Replacing the long-range repulsion in biphenylene by a short-range lower bound

The molecule is C₁₂H₈, with the SMILES C1=CC=C2C(=C1)C1=CC=CC=C21. Its 12 carbons, numbered in that order, have one π orbital each, and the 14 bonds are 1–2–3–4–5–6, 7–8–9–10–11–12, 1–6, 4–12, 5–7 and 7–12. The Hamiltonian is H = −t Σ hᵢⱼ + U Σ nᵢ↑nᵢ↓ + Σ Vᵢⱼ(nᵢ − 1)(nⱼ − 1), where hᵢⱼ = Σσ (c†ᵢσ cⱼσ + h.c.) hops along a bond. Here t = 2.4 eV and U = 11.26 eV. The geometry is idealized as flat, with bonds of 1.4 Å and regular rings. The last sum has each pair of atoms once. At r Å apart, Vᵢⱼ is Ohno's form U/√(1 + (Ur/14.4)²) rounded to 0.01 eV, which at the shortest distances gives 7.59 eV at 1.40 Å, 6.11 eV at 1.98 Å and 5.25 eV at 2.425 Å.

E₀ is the lowest energy of this finite Pariser–Parr–Pople model with 12 π electrons. How much of the repulsion can a short-range model keep, while staying below it as an operator?

Bounds are rounded outwards (lower ones down, upper ones up), and the uniform repulsion W is rounded down. Errors come from the printed numbers.

Up to one-body terms the repulsion is ½Σᵢⱼ Vᵢⱼnᵢnⱼ, with Vᵢᵢ = U. Its rows for inequivalent atoms are:
atom 1: 11.26, 7.59, 5.25, 4.68, 5.25, 7.59, 3.57, 2.75, 2.26, 2.20, 2.57, 3.37
atom 3: 5.25, 7.59, 11.26, 7.59, 5.25, 4.68, 4.01, 2.93, 2.57, 2.75, 3.57, 4.81
atom 4: 4.68, 5.25, 7.59, 11.26, 7.59, 5.25, 6.11, 4.01, 3.37, 3.57, 4.81, 7.59

Put xᵢ = nᵢ − 1, so that Σxᵢ = 0; all eigenvalues below are on such neutral vectors. If V − W is positive semidefinite on them, dropping ½x·(V − W)x can only lower the energy. This is Onsager's argument, and it leaves the repulsion W and a one-body potential. The simpler model's ground state, tried in the full H, also gives an upper bound. A uniform on-site W can be as large as V's least eigenvalue, 1.514 eV, whose charge pattern is (0.15, −0.15, 0.22, −0.42, 0.42, −0.22, −0.42, 0.22, −0.15, 0.15, −0.22, 0.42). With W = 1.51 eV, the dropped term's mean in H's numerical ground state is spread over V's eigenvectors as follows.

eigenvalue v | ⟨x²⟩ along it | ½(v − 1.51)⟨x²⟩
1.514 | 0.8726 | 0.002
2.035 | 0.8311 | 0.218
2.413 | 0.5457 | 0.246
2.575 | 0.5858 | 0.312
3.293 | 0.5296 | 0.472
3.633 | 0.5092 | 0.541
5.306 | 0.2666 | 0.506
7.651 | 0.2347 | 0.721
10.432 | 0.2009 | 0.896
11.114 | 0.2081 | 0.999
21.261 | 0.0491 | 0.485

A small semidefinite program then chooses, for each of three ranges, a W that is positive semidefinite on neutral vectors and makes that mean nearly least, and V − W ⪰ 0 is checked exactly after rounding. The table has one entry of each symmetry class where some W isn't 0.

atom or pair | V | W on-site | W up to one bond | W up to two bonds
1 | 11.26 | 1.81 | 5.10 | 7.42
3 | 11.26 | 2.22 | 5.09 | 5.93
4 | 11.26 | 1.02 | 3.86 | 4.99
1–2 | 7.59 | 0 | 1.94 | 3.93
1–6 | 7.59 | 0 | 1.89 | 3.20
3–4 | 7.59 | 0 | 1.70 | 1.92
4–5 | 7.59 | 0 | 1.11 | 1.58
4–12 | 7.59 | 0 | 1.10 | 2.42
1–3 | 5.25 | 0 | 0 | 1.06
1–5 | 5.25 | 0 | 0 | 0.47
3–5 | 5.25 | 0 | 0 | −0.12
3–12 | 4.81 | 0 | 0 | 0.49
4–7 | 6.11 | 0 | 0 | 1.10

Each interacting model's energy is certified by Barta's inequality in Lieb's cone of spin-reflection-positive states, in about 7.1 s. The best determinant found gives −27.291 eV, which is 1.712 eV above the last row's upper bound. Errors are measured from that bound, as shares of this correlation energy.

W | largest eigenvalue of V − W | dropped term's mean in H's state | Σ⟨nᵢ↑nᵢ↓⟩ in the simpler model | E₀ ≥ | E₀ ≤ | lower bound's error
none (Hartree) | 21.26 | 9.047 | 3.00 | −39.614 | −27.160 | 620%
uniform on-site | 19.75 | 5.398 | 2.75 | −35.271 | −27.864 | 366%
on-site | 19.38 | 4.989 | 2.72 | −34.814 | −27.918 | 339%
up to one bond | 12.91 | 1.885 | 2.57 | −31.030 | −28.845 | 118%
up to two bonds | 8.64 | 0.584 | 2.45 | −29.623 | −28.963 | 36%
all of V | 0.00 | 0.000 | 2.42 | −29.004 | −29.003 | –

Cutting V off in the fluctuations x, while keeping the one-body potential, isn't safe. Taking U alone or U and the bonds' Vᵢⱼ as W leaves least eigenvalues of −9.75 and −11.82 eV in V − W, and gives energies of about −16.623 and −48.429 eV, the first of which is above E₀.